Moment hierarchy for the transverse-field Ising ferromagnet on a bond-depleted honeycomb lattice, J = (−1, −0.3, −0.5, −0.6), h = 1

Spins 1/2 with Pauli matrices X, Y, Z sit on an infinite honeycomb lattice with 1/6 of its bonds removed. Its 2D cell has eight sites (A1 to A4, B1 to B4), and B2(0,1) is B2 shifted by (0,1) cells. Each cell's ten bonds form four symmetry classes:
class 1, J₁ = −1: A1–B4, A2–B1, A3–B2, A4–B3 (making dimers)
class 2, J₂ = −0.3: B1–B2(0,1), B3–B4(0,−1) (making dimers)
class 3, J₃ = −0.5: A1–A4, A2–A3 (making dimers)
class 4, J₄ = −0.6: A1–A2, A3–A4(1,0) (making dimers)
H = Σ J ZᵢZⱼ − h Σ Xᵢ counts each bond once, with h = 1. Bound the ground-state energy per site, e.

Bounds and proved ranges are rounded outwards (lower ends down, upper ends up). Gaps and percentages come from the printed numbers.

Let z₁, z₂, z₃, z₄ be the means of ⟨ZZ⟩ over each class and x(A), x(B) those of ⟨X⟩ over each letter's sites. Then e = −0.5 z₁ − 0.075 z₂ − 0.125 z₃ − 0.15 z₄ − 0.5 x(A) − 0.5 x(B). Squares give a first bound. Products are symmetrized, so that anticommuting strings cancel, and a string outside H is bounded by ±1.
Call A1 site 0 and B4, A4, A2 sites 1 to 3, with T₁ = Z₀Z₁, T₂ = Z₀Z₂, T₃ = Z₀Z₃ and T₄ = X₀. For V = −1.31 + 0.3 T₁ + 0.25 T₂ + 0.3 T₃ + T₄,
  0 ≤ V² = 1.7161 − 0.786 T₁ − 0.655 T₂ − 0.786 T₃ − 2.62 T₄ + 0.09 T₁² + 0.15 T₁T₂ + 0.18 T₁T₃ + 0.6 T₁T₄ + 0.0625 T₂² + 0.15 T₂T₃ + 0.5 T₂T₄ + 0.09 T₃² + 0.6 T₃T₄ + T₄².
On average T₁ = z₁, T₂ = z₃, T₃ = z₄, T₄ = x(A), T₁² = 1, T₁T₂ ≤ 1, T₁T₃ ≤ 1, T₁T₄ = 0, T₂² = 1, T₂T₃ ≤ 1, T₂T₄ = 0, T₃² = 1, T₃T₄ = 0 and T₄² = 1, so −0.786 z₁ − 0.655 z₃ − 0.786 z₄ − 2.62 x(A) ≥ −3.4386.
Call B1 site 0 and A2, B2(0,1) sites 1 to 2, with T₁ = Z₀Z₁, T₂ = Z₀Z₂ and T₃ = X₀. For V = −1.31 + 0.71 T₁ + 0.14 T₂ + T₃,
  0 ≤ V² = 1.7161 − 1.8602 T₁ − 0.3668 T₂ − 2.62 T₃ + 0.5041 T₁² + 0.1988 T₁T₂ + 1.42 T₁T₃ + 0.0196 T₂² + 0.28 T₂T₃ + T₃².
On average T₁ = z₁, T₂ = z₂, T₃ = x(B), T₁² = 1, T₁T₂ ≤ 1, T₁T₃ = 0, T₂² = 1, T₂T₃ = 0 and T₃² = 1, so −1.8602 z₁ − 0.3668 z₂ − 2.62 x(B) ≥ −3.4386.
Multiplying by 0.1908 and 0.1882 and adding gives e ≥ −1.30323 + R, with the remainder R = 0.00006 z₁ − 0.00597 z₂ − 0.00003 z₃ − 0.00004 z₄ − 0.00011 x(A) − 0.00692 x(B) (rounded away from zero). Since z₁ ≥ −1, z₂ ≤ 1, z₃ ≤ 1, z₄ ≤ 1, x(A) ≤ 1 and x(B) ≤ 1, R ≥ −0.01313. So e ≥ −1.3164.

Any state bounds e from above. These repeat a unit along the given cell vectors, perhaps with commuting or disjoint gates on top, so that interval arithmetic can evaluate them on the infinite lattice.
optimized unit | repeated by | e ≤
eight unentangled spins | (1,0) (0,1) | −1.1541
eight spins with 10 commuting gates exp(−iθSᶻSᶻ), one a bond, in local axes | (1,0) (0,1) | −1.1762
one 16-site cluster | (2,0) (0,1) | −1.1775
one 16-site cluster joined by four 4-site gates | (2,0) (0,1) | −1.1808

The matrix ⟨P†Q⟩ over any list of operators is positive semidefinite in every state. A ground state averaged over symmetries keeps its energy, so entries can be equated under translations and 4 point operations, and many vanish or coincide by spin symmetries and time reversal. Optimizing over the remaining entries, or moments, is a semidefinite program, whose dual certificate is verified in interval arithmetic. Lists are centred on A1 and B1, with 1 included, and reach is the sum of an operator's sites' distances from the centre, in bonds. For example, with A1, B4, A4, A2 as sites 0 to 3, the matrix's real part includes
P \ Q | Z₀ | Z₁ | Z₂ | Z₃ | iY₀
Z₀ | 1 | z₁ | z₃ | z₄ | x(A)
Z₁ | z₁ | 1 | ⟨Z₁Z₂⟩ | ⟨Z₁Z₃⟩ | 0
Z₂ | z₃ | ⟨Z₁Z₂⟩ | 1 | ⟨Z₂Z₃⟩ | 0
Z₃ | z₄ | ⟨Z₁Z₃⟩ | ⟨Z₂Z₃⟩ | 1 | 0
iY₀ | x(A) | 0 | 0 | 0 | 1

rung | operators added (how many at each centre) | moments | e ≥ | relative gap to −1.1808 | seconds
1 | X, Y, Z to reach 1 (12+9); H's own bond strings to reach 1 (3+2) | 34 | −1.2397 | 5.0% | <0.1
2 | X, Y, Z to reach 2 (27+18); H's own bond strings to reach 5 (15+11) | 213 | −1.2154 | 2.9% | <0.1
3 | other Pauli strings on bonds to reach 1 (24+16) | 377 | −1.1996 | 1.6% | <0.1
4 | products of spins two steps apart to reach 2 (72+36) | 925 | −1.1953 | 1.2% | 0.4
5 | three-spin products to reach 2 (81+27) | 1139 | −1.1945 | 1.2% | 1
6 | X, Y, Z to reach 4 (78+66); other Pauli strings on bonds to reach 3 (64+40) | 4484 | −1.1868 | 0.51% | 20
Three-spin products live on connected triples.

Starting from rung 5's −1.1945, each group of operators is either dropped or extended by one shell, and the extensions' gains were used to choose rung 6:
operators | e ≥ if dropped | next reach (how many) | moments | e ≥ if extended
X, Y, Z | −1.1948 | 3 (48+36) | 2151 | −1.1898
H's own bond strings | −1.1951 | 7 (25+21) | 1739 | −1.1942
other Pauli strings on bonds | −1.1948 | 3 (64+40) | 2199 | −1.1934
products of spins two steps apart | −1.1964 | not run | – | –
three-spin products | −1.1953 | 3 (216+108) | 2829 | −1.1928
Dropping products of spins two steps apart costs most, 0.0019 or 14% of that rung's gap. Of the extensions that were run, that of X, Y, Z gains most, 0.0047 or 34% of that rung's gap. Adding other Pauli strings on bonds gained 0.0158 at first, but only 0.0003 of that is lost by dropping them now.

Rung 6 raises the −1.3164 worked out above to −1.1868, with a separate certificate that isn't printed. So −1.1868 ≤ e ≤ −1.1808, which is 0.0267 to 0.0327 below the unentangled state's −1.1541. Quantum Monte Carlo on 960 sites at temperature 1/10 gives an uncertified −1.1813 ± 0.0003. Minimizing and maximizing a mean under rung 5 and e ≤ −1.1808 bounds it too.
symmetry-averaged mean | rung 6, uncertified | best trial state | proved range
z₁ | 0.576 | 0.581 | 0.408 to 0.718
z₂ | 0.388 | 0.389 | 0.108 to 0.635
z₃ | 0.530 | 0.542 | not run
z₄ | 0.552 | 0.562 | not run
x(A) | 0.667 | 0.652 | not run
x(B) | 0.774 | 0.767 | 0.627 to 0.897
ZZ on A1–A3 (2 steps) | 0.466 | not run | 0.110 to 0.734
ZZ on A1–B1 (2 steps) | 0.432 | not run | 0.167 to 0.643
ZZ on A1–B2 (3 steps) | 0.383 | not run | 0.052 to 0.640
ZZ on A1–A2(−1,0) (3 steps) | 0.441 | not run | not run
ZZ on A1–B1(−1,0) (4 steps) | 0.370 | not run | not run

At other values of h, rung 5 and a state with commuting gates, its repeating unit and angles chosen afresh for each row, give these bounds, beside some of the rung's uncertified means:
h | e ≥ | e ≤ | relative gap | x(A) | x(B) | ZZ on A1–A3
0.25 | −0.8696 | −0.8695 | 0.012% | 0.12 | 0.19 | 0.98
0.5 | −0.9298 | −0.9289 | 0.097% | 0.27 | 0.39 | 0.92
0.75 | −1.0362 | −1.0302 | 0.58% | 0.46 | 0.60 | 0.76
1.25 | −1.3950 | −1.3738 | 1.5% | 0.83 | 0.89 | 0.24
1.5 | −1.6170 | −1.6056 | 0.71% | 0.89 | 0.93 | 0.13
2 | −2.0857 | −2.0812 | 0.22% | 0.95 | 0.96 | 0.05